Diffusion coefficient of a generalized exclusion process with up to 3 particles a site

Each site of an infinite chain holds 0 to 3 particles. Strings of adjacent sites change at these rates:
10 ⇌ 01: 4 both ways
11 ⇌ 02: 1 both ways
12 ⇌ 03: 4 forward, 2 back
20 ⇌ 11: 1 both ways
21 ⇌ 12: 3 both ways
22 ⇌ 13: 8 forward, 4 back
30 ⇌ 21: 2 forward, 4 back
31 ⇌ 22: 4 forward, 8 back
32 ⇌ 23: 3 both ways
In equilibrium the sites are independent, and 0, 1, 2, 3 have probabilities 1/5, 1/5, 1/5, 2/5. Particles are conserved, so there is no gap: if nothing else is conserved, hydrodynamics predicts that a wave of small wave number k relaxes at the rate Dk². Bound the Green–Kubo coefficient D.

Bounds are rounded outwards (lower ones down, upper ones up). Percentages come from the printed bounds, and the one after “at least” is rounded down.

The density is 9/5, and the particle number's variance per site is χ = 34/25. By the Varadhan–Spohn formula, Dχ is the infimum of ΣPc(d + δG)². The sum is over the forward moves, of probability P, rate c and particle displacement d, and δG is the change in any weighted count G of local patterns. G = 0 gives Dχ ≤ (1/25)(4) + (1/25) + (1/25)(4) + (1/25) + (1/25)(3) + (1/25)(8) + (2/25)(2) + (2/25)(4) + (2/25)(3) = 39/25, so D ≤ 39/34.

Upper bounds. Let N count a pattern, with * for any site. Scaling one count optimally removes b²/A, where b = ΣPc·d·δG and A = ΣPc·δG². For G = N(13) − N(31), the flux Pc splits by (d, δG) as (1, −2): 18/625, (1, −1): 152/625, (1, 0): 473/625, (1, 1): 316/625, (1, 2): 16/625. The distinct gains from a pattern of up to 2 sites that contains no 0, alone or less its mirror image:
G | b | A | D ≤
N(12) | −2/125 | 366/625 | 1.147
N(13) | 16/125 | 516/625 | 1.133
N(12) − N(21) | −4/125 | 598/625 | 1.147
N(13) − N(31) | 32/125 | 604/625 | 1.098
Together, N(13) − N(31), N(23) − N(32) and N(12) − N(21) have A = [[604,−404,−396], [−404,600,408], [−396,408,598]]/625 and b = (32/125, 0, −4/125). The weights −A⁻¹b = (−0.533, −0.264, −0.139) remove b·A⁻¹b, and give D ≤ 1.051.

Lower bounds. Take other reversible rates a, of either sign, on the same moves, such that forward minus backward rates in a window equal h(window less its last site) − h(window less its first). Then ΣPa·δG = 0 for every G, and Cauchy–Schwarz gives Dχ ≥ (ΣPad)²/Σ(Pa²/c).
With each rule padded to 2 sites, take a = 1 for 11→02, 14 for 12→03, 1 for 20→11, 15 for 21→12, 14 for 22→13, 7 for 30→21, 7 for 31→22, 6 for 32→23, and otherwise 0. Then h = [2] + 7[3], where brackets test a pattern. So Dχ ≥ (17/5)²/(248/25), and D ≥ 425/496.

Optimizing over all patterns, or all such rates, within a window:
sites | independent choices of a | D ≥ | D ≤ | seconds
2 | 3 | 0.8572 | 1.051 | 0.01
3 | 3 | 0.8572 | 1.041 | 0.05
4 | 24 | 1.005 | 1.039 | 1
5 | 78 | 1.014 | – | 1

So 1.014 ≤ D ≤ 1.039, a width of 2.4% of the upper bound. The uncorrelated estimate G = 0 is too high by at least 10%. With the same rates at other densities (a on 4 sites, G on 3):
density | bound from G = 0 | D ≥ | D ≤
105/821 | 2.592 | 2.572 | 2.576
21/41 | 1.376 | 1.257 | 1.281
183/67 | 1.828 | 1.800 | 1.806
4545/1549 | 2.531 | 2.527 | 2.528